Spectral gap of wires joined as a wheel with six spokes

The wires are AB, AC, AD, AG, BG, CD, DE, EF, FG of length 1; AE, AF, BC of length 2. The Hamiltonian is −d²/dx², with ψ continuous and outgoing slopes that add up to zero at each vertex, so λ₁ = 0. Bound the gap λ₂. Which wire's length matters most?

Bounds are rounded outwards (lower ones down, upper ones up). Percentages and ratios come from the printed bounds.

No single cut disconnects the graph, so rearrangement compares it with a ring of the same length 15: λ₂ ≥ 4π²/225 ≥ 0.175.

From above, take ψ linear on each wire, with A = −1, B = −6, C = −6, D = 0, E = 7, F = 7, G = 0.

wire | ℓ | ∫ψ′² | ∫ψ | ∫ψ²
AB | 1 | 25 | −7/2 | 43/3
AC | 1 | 25 | −7/2 | 43/3
AD | 1 | 1 | −1/2 | 1/3
AE | 2 | 32 | 6 | 86/3
AF | 2 | 32 | 6 | 86/3
AG | 1 | 1 | −1/2 | 1/3
BC | 2 | 0 | −12 | 72
BG | 1 | 36 | −3 | 12
CD | 1 | 36 | −3 | 12
DE | 1 | 49 | 7/2 | 49/3
EF | 1 | 0 | 7 | 49
FG | 1 | 49 | 7/2 | 49/3
all | 15 | 286 | 0 | 793/3

Its mean is zero, so λ₂ ≤ 286/(793/3) = 66/61 ≤ 1.082.

On all such functions, ∫ψ′² − 1.08∫ψ² has the diagonal (2.12, 1.06, 1.06, 1.92, 1.06, 1.06, 1.92) and the off-diagonals −1.18 for ℓ = 1 and −0.86 for ℓ = 2. Of its pivots 2.12, 0.403, −5.30, 3.69, 1.03, 0.011, 1.05, one is negative, so these functions' gap exceeds 1.08. The rest of a general ψ vanishes at the vertices, adds its energy without a cross term, and costs at least π²/4. By Cauchy–Schwarz, 1/λ₂ ≤ 1/1.08 + 4/π², so λ₂ ≥ 0.7511. Dividing the wires into equal elements, the same two arguments give:

length | nodes | lower | upper | width/upper | time
1 | 10 | 0.861 | 0.945 | 8.9% | 2 ms
1/2 | 25 | 0.874 | 0.895 | 2.3% | 2 ms
1/4 | 55 | 0.8772 | 0.8822 | 0.57% | 3 ms
1/8 | 115 | 0.8779 | 0.8792 | 0.15% | 10 ms

On a wire of length ℓ, a solution of energy k² is fixed by its end values, which allows an exact count. The number of levels below k² is Σ⌊kℓ/π⌋ plus the number of negative Gaussian pivots of the vertex matrix with diagonal Σ cot kℓ and off-diagonals −1/sin kℓ.

Here every kℓ is below π, so only the pivots count.

k | pivots, A to G | count
0.93709 | 2.31, 0.491, −5.49, 3.90, 1.10, 5.3×10⁻⁵, 1.52 | 1
0.9371 | 2.31, 0.491, −5.49, 3.90, 1.10, −0.00013, 1.52 | 2

The count alone gives 0.878137 ≤ λ₂ ≤ 0.878157, and its lower bound is 5.0 times the first one.

Shortening a wire cannot lower λ₂. Here each in turn loses a length of 1/2.

wire | trial ψ at its vertices | new λ₂ ≥ | new λ₂ ≤ | change of midpoint
AE | −1, 7 | 0.91981 | 0.91982 | +4.7%
AF | −1, 7 | 0.91981 | 0.91982 | +4.7%
DE | 0, 7 | 0.95931 | 0.95932 | +9.2%
FG | 7, 0 | 0.95931 | 0.95932 | +9.2%
BG | −6, 0 | 0.94962 | 0.94963 | +8.1%
CD | −6, 0 | 0.94962 | 0.94963 | +8.1%
AB | −1, −6 | 0.93050 | 0.93051 | +6.0%
AC | −1, −6 | 0.93050 | 0.93051 | +6.0%
AD | −1, 0 | 0.87864 | 0.87865 | +0.06%
AG | −1, 0 | 0.87864 | 0.87865 | +0.06%
BC | −6, −6 | 0.99014 | 0.99015 | +13%
EF | 7, 7 | 0.93484 | 0.93485 | +6.5%

Among these, the largest rise is 13%, for BC.